Whole electrons as constraints: H₃PNH⁺ as the P–N bond stretches, (7e, 6o)

The model geometry is Cs, with these bond lengths in Å: P–N 1.67; N–H1 1.03; P–H2, P–H4 1.40; P–H3 1.41. Angles: H3–P–N 121°, H2–P–N 106°, H1–N–P 120°. Dihedrals: H2–P–N–H1 123°, H3–P–N–H1 0°. From there P–N is set to r = 1.67, 3.3, 4.2 and 5.3 Å, the pieces moving rigidly. At each point H is the Coulomb Hamiltonian of 7 electrons in the 6 active orbitals of a ²A″ CASSCF/cc-pVDZ solution, with 9 inner orbitals (7 a′, 2 a″) kept full. This finite model is defined by its integrals in double precision, and its lower bounds say nothing about the continuum.

The active orbitals are rotated to diagonalize their Löwdin population on one side of the bond, A (N and H1), assigned to A if that exceeds ½, and made natural within each side. At 5.3 Å, A has orbitals 1, 2, 3, 4 and 5 of these (Cs labels):
1 (a′): on N; N 2s 84%, N 2p 15%
2 (a′): σ(N–H1); N 2p 55%, H1 1s 38%
3 (a″): N 2p
4 (a′): N 2p
5 (a′): σ*(N–H1); H1 1s 56%, N 2p 30%
6 (a′): on P; P 3p 82%, P 3s 12%

E(r) is H's lowest doublet eigenvalue, in millihartree (mEh) from −397.239 hartree, and the stretching energy is E(5.3 Å) − E(1.67 Å). Do the density-matrix lower bounds share out fractions of an electron, and what does it buy to forbid that?

Energy bounds are rounded outwards (lower ones down, upper ones up). The gaps and percentages that follow come from the printed numbers.

⟨H⟩ is linear in the one- and two-electron density matrices (the moments), so its minimum under conditions that every state obeys is a lower bound, here certified in interval arithmetic. The minimizing moments are called the optimum. With annihilators a, occupations n = a†a and their total N, ⟨B†B⟩ ≥ 0 for any linear combination B of monomials aa (D), a†a† (Q) or a†a (G). For aaa (T1) or a†aa (T2), the three-electron terms cancel in ⟨B†B + BB†⟩ ≥ 0. With S_z = S = 1/2, the sum rules are ⟨X(N↑ − 4)⟩ = ⟨X(N↓ − 3)⟩ = ⟨XS₊⟩ = 0 for X = 1 or a†a.

A count K, meaning a sum of occupations with integer coefficients, has integer eigenvalues, so ⟨(K − j)(K − j − 1)⟩ ≥ 0 for every whole j. This cut is linear in the moments. It says that if ⟨K⟩ has the fractional part f, then K's variance is at least f(1 − f), where G only asks for 0.

Full CI gives a numerically exact trial state Ψ, and a stretching energy of 99.957 mEh. Each lower bound below is followed by its gap to the trial energy, as a share of that. N_A counts the active electrons on A, and is listed by its mean and variance (rounded and uncertified).
r | E ≤ | N_A in Ψ | E ≥ by DQG | its N_A | E ≥ by DQG+T1+T2 | its N_A
1.67 Å | 0.194 | 5.987, 0.415 | −2.41 (2.6%) | 5.986, 0.410 | 0.136 (0.058%) | 5.987, 0.415
3.3 Å | 90.658 | 5.976, 0.030 | 85.95 (4.7%) | 5.969, 0.036 | 90.624 (0.034%) | 5.975, 0.030
4.2 Å | 97.663 | 5.998, 0.002 | 94.15 (3.5%) | 5.996, 0.005 | 97.652 (0.011%) | 5.998, 0.002
5.3 Å | 100.151 | 6.000, 0.000 | 96.96 (3.2%) | 5.999, 0.001 | 100.146 (0.0050%) | 6.000, 0.000
At 5.3 Å neither optimum clearly breaks the cut for N_A, but other counts can still be too sharp.

At 5.3 Å, Ψ has the leading weights |221101⟩ 0.984, |201121⟩ 0.010, |211111⟩ 0.0035, |121111⟩ 0.0021 (digits are occupations), and the mean occupations 2.00, 1.98, 1.00, 1.00, 0.03, 1.00. The DQG optimum has 1.99, 1.97, 1.00, 1.00, 0.03, 1.00. A search over coefficients 0 and ±1 now adds, one at a time, cuts that are violated by over 0.001 (n with no arrow counts both spins). Each line describes the optimum under the cuts above it, only the first few are shown, and a sum marked ≈ was taken before rounding. From DQG, each line's cut is the best of up to six tried.

From DQG, where E ≥ 96.96:
K = n₁ + n₂ + n₅ has the mean 3.9926 and the variance 0.0053, below 0.9926×0.0074 = 0.0073 (in Ψ, 4.0000 and 0.0000). Imposing ⟨(K − 3)(K − 4)⟩ ≥ 0 gives E ≥ 97.00, with 1.3% of the gap closed.
K = n₂↓ + n₅↓ − n₆↑ has the mean 0.6691 and the variance 0.2195, below 0.6691×0.3309 = 0.2214 (in Ψ, 0.6667 and 0.2247). Imposing ⟨K(K − 1)⟩ ≥ 0 gives E ≥ 97.02, with 1.9% of the gap closed so far.

At 3.3 Å, the orbitals are 1 [on N, a′], 2 [σ(N–H1), a′], 3 [N 2p, a″], 4 [N 2p, a′], 5 [σ*(N–H1), a′] and 6 [on P, a′], with the first 5 on A. Ψ has the leading weights |221101⟩ 0.954, |221002⟩ 0.022, |201121⟩ 0.010, |221200⟩ 0.0031, and the mean occupations 1.99, 1.97, 1.00, 0.98, 0.03, 1.02. The DQG optimum has 1.99, 1.97, 1.00, 0.98, 0.03, 1.03.

From DQG, where E ≥ 85.95:
K = n₁↓ + n₂ + n₅ has the mean 2.9916 and the variance 0.0067, below 0.9916×0.0084 = 0.0083 (in Ψ, 2.9980 and 0.0043). Imposing ⟨(K − 2)(K − 3)⟩ ≥ 0 gives E ≥ 85.99, with 0.8% of the gap closed.
K = n₃ + n₄↓ has the mean 1.1983 and the variance 0.1576, below 0.1983×0.8017 = 0.1590 (in Ψ, 1.1930 and 0.1558). Imposing ⟨(K − 1)(K − 2)⟩ ≥ 0 gives E ≥ 86.00, with 1.1% of the gap closed so far.

The lower bounds after a few rounds of such cuts, with the share of each gap that the cut for N_A alone closes, and that all of them close (– if the search found none violated by over 0.001 at the start, or there was no gap):
r | DQG and cuts | N_A alone | all cuts | DQG+T1+T2 and cuts | N_A alone | all cuts
1.67 Å | −2.41 (2.6%) | – | – | 0.136 (0.058%) | – | –
3.3 Å | 86.00 (4.7%) | – | 1.1% | 90.624 (0.034%) | – | –
4.2 Å | 94.19 (3.5%) | – | 1.1% | 97.652 (0.011%) | – | –
5.3 Å | 97.02 (3.1%) | – | 1.9% | 100.146 (0.0050%) | – | –

At 5.3 Å, DQG with cuts (9.3 s, the whole search included) is still looser than DQG+T1+T2 without (5.2 s). In this orbital space the stretching energy is at least 96.96 − 0.194 = 96.766 mEh by DQG, and at least 100.146 − 0.194 = 99.952 by DQG+T1+T2.